A quantum dot of twelve unit cubes in two layers

Layer 1:
A B ·
C D E
F G ·

Layer 2:
H · ·
I J ·
K L ·

Layers are stacked along z, with x to the right and y up the page. Bound the lowest eigenvalue λ of the continuum −∇² in the union of A to L, with ψ = 0 on its surface. Is the seven-point finite-difference eigenvalue a bound here?

Bounds are rounded outwards (lower ones down, upper ones up). Gaps come from the printed bounds.

Enlarging the dot lowers λ, so the enclosing 3×3×2 box gives λ ≥ π²(1/9 + 1/9 + 1/4) ≥ 4.660. The ball of the same volume 12, with a radius just under 1.4203, lies lower too (Faber–Krahn), so λ ≥ π²/1.4203² ≥ 4.892. Along a wall-to-wall chord of length ℓ, the kinetic energy is at least π²/ℓ² per unit probability. Summed over the axis-parallel chords through a point, 1/ℓ² is 1/9 + 1/9 + 1/4 = 17/36 in C and D; 1/9 + 1/4 + 1/4 = 11/18 in A, F, G, I and K; 1/4 + 1/4 + 1/4 = 3/4 in J and L; 1/9 + 1/4 + 1 = 49/36 in B and H; 1/9 + 1 + 1 = 19/9 in E. So λ ≥ 17π²/36 ≥ 4.660.

A plane section, which costs at least its own lowest level (certified separately), can replace two of the chords. Each cube then pays for its section and for the chord normal to it.

normal | sections and their lower bounds | a cheapest cube | λ ≥
x | ACFHIK 3.56; BDGJL 4.69; E 19.73 | C: 3.56 + π²/9 | 4.65
y | CDEIJ 4.69; FGKL 4.93; ABH 9.58 | C: 4.69 + π²/9 | 5.78
z | ABCDEFG 3.26; HIJKL 4.69 | A: 3.26 + π²/4 | 5.72

The inscribed 2×2×2 box CDFGIJKL gives λ ≤ 3π²/4 ≤ 7.403. A better trial state mixes the normalized ground states of three boxes, each extended by zero: u₁ on CDFGIJKL (2×2×2, level 7.403), u₂ on ABCDFG (2×3×1, level 13.44) and u₃ on ACFHIK (1×3×2, level 13.44). Where they overlap, (∫uᵢuⱼ, ∫∇uᵢ·∇uⱼ) is (0.486, 2.94) for u₁u₂ and u₁u₃; (0.360, 2.18) for u₂u₃. These are rounded to the safe side, and ψ = 10u₁ + u₂ + u₃ has ∫ψ² ≥ 122.16 and ∫|∇ψ|² ≤ 889.14, so λ ≤ 7.279.

Hersch's method gives each shared face its own number p, and adds p∫ψ² over that face to the energy on one side and −p∫ψ² on the other, which changes nothing in total. Each cube then separates into intervals with these Robin coefficients at their ends (∞ at walls), and λ is at least the lowest cube's level. The table gives each interval's two coefficients and its ground state, with rounded constants and coordinates measured within the cube, and adds up the exact levels, each rounded down.

cube | x ends: ground state | y | z | level ≥
A | (∞, 0.6): sin(1.88x) | (−1.3, ∞): sinh(0.978(1−y)) | (∞, 0.9): sin(1.99z) | 3.53 − 0.96 + 3.97 = 6.54
B | (−0.6, ∞): sin(1.05(1−x)) | (−2.1, ∞): sinh(2.03(1−y)) | (∞, ∞): sin(πz) | 1.10 − 4.12 + 9.86 = 6.84
C | (∞, 0.1): sin(1.63x) | (0.3, 1.3): cos(1.12y − 0.26) | (∞, 0.1): sin(1.63z) | 2.66 + 1.25 + 2.66 = 6.57
D | (−0.1, 3.6): sin(1.17(1−x) + 0.31) | (0.5, 2.1): sin(1.35(1−y) + 0.57) | (∞, 0.5): sin(1.84z) | 1.37 + 1.82 + 3.37 = 6.56
E | (−3.6, ∞): sinh(3.59(1−x)) | (∞, ∞): sin(πy) | (∞, ∞): sin(πz) | −12.93 + 9.86 + 9.86 = 6.79
F | (∞, −0.1): sin(1.50x) | (∞, −0.3): sin(1.35y) | (∞, 0): sin(πz/2) | 2.26 + 1.82 + 2.46 = 6.54
G | (0.1, ∞): sin(1.63(1−x)) | (∞, −0.5): sin(1.17y) | (∞, 0.1): sin(1.63z) | 2.66 + 1.35 + 2.66 = 6.67
H | (∞, ∞): sin(πx) | (−1.9, ∞): sinh(1.80(1−y)) | (−0.9, ∞): sin(0.542(1−z)) | 9.86 − 3.24 + 0.29 = 6.91
I | (∞, 0.2): sin(1.69x) | (0.3, 1.9): sin(1.23(1−y) + 0.58) | (−0.1, ∞): sin(1.50(1−z)) | 2.85 + 1.52 + 2.26 = 6.63
J | (−0.2, ∞): sin(1.43(1−x)) | (0.4, ∞): sin(1.79(1−y)) | (−0.5, ∞): sin(1.17(1−z)) | 2.05 + 3.20 + 1.35 = 6.60
K | (∞, −0.1): sin(1.50x) | (∞, −0.3): sin(1.35y) | (0, ∞): cos(πz/2) | 2.26 + 1.82 + 2.46 = 6.54
L | (0.1, ∞): sin(1.63(1−x)) | (∞, −0.4): sin(1.26y) | (−0.1, ∞): sin(1.50(1−z)) | 2.66 + 1.59 + 2.26 = 6.51

Hence λ ≥ 6.51, set by L, which beats the planes' 5.78. Subdividing tightens this. Each row below uses the optimal p on its grid for the lower bound, and Rayleigh–Ritz with piecewise triquadratic functions for the upper one. Graded parts grow as 1:3:5 from both ends.

parts per side | numbers p | functions | lower | upper | gap/upper | time
1 | 18 | 39 | 6.60 | 6.99 | 5.6% | 10 ms
2 equal | 216 | 511 | 6.69 | 6.90 | 3.0% | 40 ms
4 equal | 2016 | 5055 | 6.776 | 6.872 | 1.4% | 0.5 s
4 graded | 2016 | 5055 | 6.802 | 6.866 | 0.93% | 0.6 s
6 graded | 7128 | 18239 | 6.829 | 6.862 | 0.48% | 4.4 s

On a box, the seven-point Laplacian always underestimates λ. On this region it gives, in floating point:

spacing | inner points | eigenvalue | verdict
1/2 | 39 | 6.772 | too low
1/3 | 185 | 6.873 | too high
1/4 | 511 | 6.892 | too high
1/6 | 1991 | 6.893 | too high
1/8 | 5055 | 6.888 | too high

It errs on both sides, so it is no bound of either kind.